Blume–Capel model on the trellis lattice, with J₁, J₂, J₂′, J₃ and D

The infinite trellis lattice has sites (0,0), (0,1), repeated with periods (2,0) and (1,2), with metric R² = x² + 3y². Each site has a spin S = 0 or ±1, and H = Σ J SᵢSⱼ + Σ D Sᵢ², counting each pair once, with couplings labelled by symmetry class.

class | R² | example | pairs per site
1 | 3 | (0,0) to (0,1) | 1/2
2 | 4 | (1,−1) to (0,0) | 1
2′ | 4 | (0,0) to (2,0) | 1
3 | 7 | (0,0) to (2,1) | 1

Bound the ground-state energy per site, E₀, for (J₁, J₂, J₂′, J₃, D) = (6, 4, 3, 1, 5), (−6, 2, −1, 2, 2), (−20, −18, 16, −7, 3) and (12, −12, 3, −5, 10).

With spatial averages Q = ⟨S²⟩ and C = ⟨SᵢSⱼ⟩, the energy per site is E = (1/2)J₁C₁ + J₂C₂ + J₂′C₂′ + J₃C₃ + DQ. An inequality that holds in every state of a small cluster can be averaged over all the cluster's symmetry images. That makes it a linear constraint on these moments in any configuration, periodic or not. Below, a, b, c, … are the values on a cluster's sites, in order, and brackets give the classes of their pairs. Each step adds a constraint that the last optimum violates, and minimizes E again. The steps were picked from a wider search, with the final certificate known.

For (6, 4, 3, 1, 5), E = 5Q + 3C₁ + 4C₂ + 3C₂′ + C₃. Term by term, E ≥ −11 at the moments (Q, C₁, C₂, C₂′, C₃) = (0, −1, −1, −1, −1).
On the pair a (0,0), b (0,1) [in class 1], a² + b² + 2ab ≥ 0 in all 3² states, so L₁ = Q + C₁ ≥ 0. It was −1 at the last optimum; now linear programming gives E ≥ −8 at (0, 0, −1, −1, −1).
On (0,0), (2,0) [in class 2′], a² + b² + 2ab ≥ 0 in all 3² states, so L₂ = Q + C₂′ ≥ 0. It was −1; now E ≥ −6 at (1, −1, −1, −1, −1).
On the equilateral triangle a (1,−1), b (0,0), c (2,0) [ab, ac in class 2; bc in 2′], b² + c² + ab + ac + 2bc ≥ 0 in all 3³ states, so L₃ = Q + C₂ + C₂′ ≥ 0. It was −1; now E ≥ −3 at (1, −1, −1, 0, −1).
On (0,0), (2,0), (0,1) [ac in 1; ab in 2′; bc in 3], a² + c² + ab + 2ac + bc ≥ 0 in all 3³ states, so L₄ = 2Q + 2C₁ + C₂′ + C₃ ≥ 0. It was −1; now E ≥ −2 at (0, 0, −1, 1, −1).
On the sites of L₃, 2a² + b² + c² + 3ab + 3ac + 2bc ≥ 0 in all 3³ states, so L₅ = 2Q + 3C₂ + C₂′ ≥ 0. It was −2; now E ≥ −1 at (1, −1, −1/2, −1/2, 1/2).
On the sites of L₃, ab + ac + bc ≥ −1 in all 3³ states, so L₆ = 1 + 2C₂ + C₂′ ≥ 0. It was −1/2; now E ≥ −2/3 at (2/3, −2/3, −1/3, −1/3, 1/3).
The certificate is E + 2/3 = L₁ + (2/3)L₃ + L₄ + (2/3)L₅ + (2/3)L₆, in which no term is negative. From above, a search of periodic cells suggests S = −1 where x + 3y ≡ 0, 1 mod 6; S = +1 for 3, 4; otherwise S = 0 (12-site cell). Per cell SᵢSⱼ sums to −4 over 6, −4 over 12, −4 over 12 and 4 over 12 pairs, which matches the optimum, so E₀ = −2/3.
Relative to the ordering energy (a uniformly random configuration’s energy minus this one’s), 10/3 + 2/3 = 4, the gap went 258%, 183%, 133%, 58%, 33%, 8.3%, 0, and dropping one constraint reopens it to 8.3% (L₁), 3.3% (L₃), 33% (L₄), 33% (L₅) or 8.3% (L₆). For general couplings the multipliers are (J₁ − 4J₃)/2 on L₁, (8J₂′ + 2D − J₁ − 4J₂ − 8J₃)/6 on L₃, J₃ on L₄, (2J₂ + 4J₃ + 2D − J₁ − 4J₂′)/6 on L₅ and (J₁ + J₂ + J₂′ − J₃ − 2D)/3 on L₆. Varying D alone, the proof holds for 3 ≤ D ≤ 6. Below 3 the structure is beaten by S = −1 where 2x − y ≡ 0, 3 mod 8; otherwise S = +1 (4-site cell), with moments (1, −1, 0, −1, 1). Above 6 it is beaten by S = 0 everywhere, with moments (0, 0, 0, 0, 0).

For (−6, 2, −1, 2, 2), E = 2Q − 3C₁ + 2C₂ − C₂′ + 2C₃. With L₁ to L₆, E ≥ −20/3 at (0, 1, −1/3, 1, −1).
On the sites of L₁, the integer N = a−b has ⟨N⟩ = 0 and ⟨N²⟩ = 2Q − 2C₁, so N(N−1) ≥ 0 gives L₇ = Q − C₁ ≥ 0. It was −1; now E ≥ −6 at (1, 1, −1, 1, −1).
On the sites of L₄, (3a−b−2c)(3a−b−2c−1) ≥ 0 gives L₈ = 7Q − 6C₁ − 3C₂′ + 2C₃ ≥ 0. It was −4; now E ≥ −4 at (1, 1/3, −1, 1, −1).
On the sites of L₄, a² + c² − ab − 2ac + bc ≥ 0 in all 3³ states, so L₉ = 2Q − 2C₁ − C₂′ + C₃ ≥ 0. It was −2/3; now E ≥ −3 at (1, 0, −1, 1, −1).
On the sites of L₄, −ab − ac + bc ≥ −1 in all 3³ states, so L₁₀ = 1 − C₁ − C₂′ + C₃ ≥ 0. It was −1; now E ≥ −2 at (2/3, 1/3, −1/3, −1/3, −1).
The certificate is E + 2 = L₆ + L₉ + L₁₀. Take S = −1 where 2x − y ≡ 0, 7 mod 8; otherwise S = +1 (4-site cell). Per cell SᵢSⱼ sums to 2 over 2, 0 over 4, −4 over 4 and −4 over 4 pairs, and the moments are (1, 1, 0, −1, −1), so E₀ = −2.
Relative to the ordering energy, 4/3 + 2 = 10/3, the gap went 140%, 120%, 60%, 30%, 0, and dropping one constraint reopens it to 15% (L₆), 10% (L₉) or 30% (L₁₀). The simpler choice of S = −1 where y ≡ 1 mod 2; otherwise S = +1 (2-site cell) has moments (1, −1, −1, 1, −1), so the certificate's nonzero term is L₉ = 2, and it lies 2 above the lower bound.

For (−20, −18, 16, −7, 3), E = 3Q − 10C₁ − 18C₂ + 16C₂′ − 7C₃. With L₁ to L₁₀, E ≥ −48 at (1, 1, 1, −1, 1).
On the sites of L₃, (2a−b−c)(2a−b−c−1) ≥ 0 gives L₁₁ = 3Q − 4C₂ + C₂′ ≥ 0. It was −2; now E ≥ −39 at (1, 1, 1/2, −1, 1).
On the sites of L₄, (a+b−2c)(a+b−2c−1) ≥ 0 gives L₁₂ = 3Q − 2C₁ + C₂′ − 2C₃ ≥ 0. It was −2; now E ≥ −32 at (1, 1, 1/2, −1, 0).
On the sites of L₄, (2a+b−3c)(2a+b−3c−1) ≥ 0 gives L₁₃ = 7Q − 6C₁ + 2C₂′ − 3C₃ ≥ 0. It was −1; now E ≥ −31 at (1, 2/3, 1/2, −1, 1/3).
On the sites of L₃, −ab − ac + bc ≥ −1 in all 3³ states, so L₁₄ = 1 − 2C₂ + C₂′ ≥ 0. It was −1; now E ≥ −22 at (1, 2/3, 0, −1, 1/3).
On the sites of L₄, ab − ac − bc ≥ −1 in all 3³ states, so L₁₅ = 1 − C₁ + C₂′ − C₃ ≥ 0. It was −1; now E ≥ −16 at (3/5, 3/5, 1/5, −3/5, −1/5).
The certificate is E + 16 = 3L₇ + 9L₁₄ + 7L₁₅. Take S = +1 everywhere. Per cell SᵢSⱼ sums to 1 over 1, 2 over 2, 2 over 2 and 2 over 2 pairs, and the moments are (1, 1, 1, 1, 1), so E₀ = −16.
Relative to the ordering energy, 2 + 16 = 18, the gap went 178%, 128%, 89%, 83%, 33%, 0, and dropping one constraint reopens it to 1.9% (L₇), 50% (L₁₄) or 33% (L₁₅).

For (12, −12, 3, −5, 10), E = 10Q + 6C₁ − 12C₂ + 3C₂′ − 5C₃. With L₁ to L₁₅, E ≥ −10 at (1, −1, 1, 1, 1).
On the rectangle a (0,0), b (2,0), c (0,1), d (2,1) [ac, bd in 1; ab, cd in 2′; ad, bc in 3], N = b+d−a−c has ⟨N⟩ = 0 and ⟨N²⟩ = 4Q + 4C₁ − 4C₂′ − 4C₃, so N(N−1) ≥ 0 gives L₁₆ = Q + C₁ − C₂′ − C₃ ≥ 0. It was −2; now E ≥ −5 at (1/2, −1/2, 1/4, −1/2, 1/2).
On the sites of L₃, b² + c² − ab − ac + 2bc ≥ 0 in all 3³ states, so L₁₇ = Q − C₂ + C₂′ ≥ 0. It was −1/4; now E ≥ −4 at (3/5, −3/5, 2/5, −1/5, 1/5).
The certificate is E + 4 = L₁ + 4L₁₄ + 5L₁₆ + 4L₁₇. Take S = −1 where 2x − y ≡ 0, 3 mod 8; otherwise S = +1 (4-site cell). Per cell SᵢSⱼ sums to −2 over 2, 0 over 4, −4 over 4 and 4 over 4 pairs, and the moments are (1, −1, 0, −1, 1), so E₀ = −4.
Relative to the ordering energy, 20/3 + 4 = 32/3, the gap went 56%, 9.4%, 0, and dropping one constraint reopens it to 25% (L₁₄), 56% (L₁₆) or 9.4% (L₁₇). Dropping just L₁ costs nothing. The simpler choice of S = 0 everywhere has moments (0, 0, 0, 0, 0), so the certificate's nonzero term is L₁₄ = 1, and it lies 4·1 = 4 above the lower bound.

The searches whose results were kept took 0.1 s, with candidate clusters and inequalities already listed.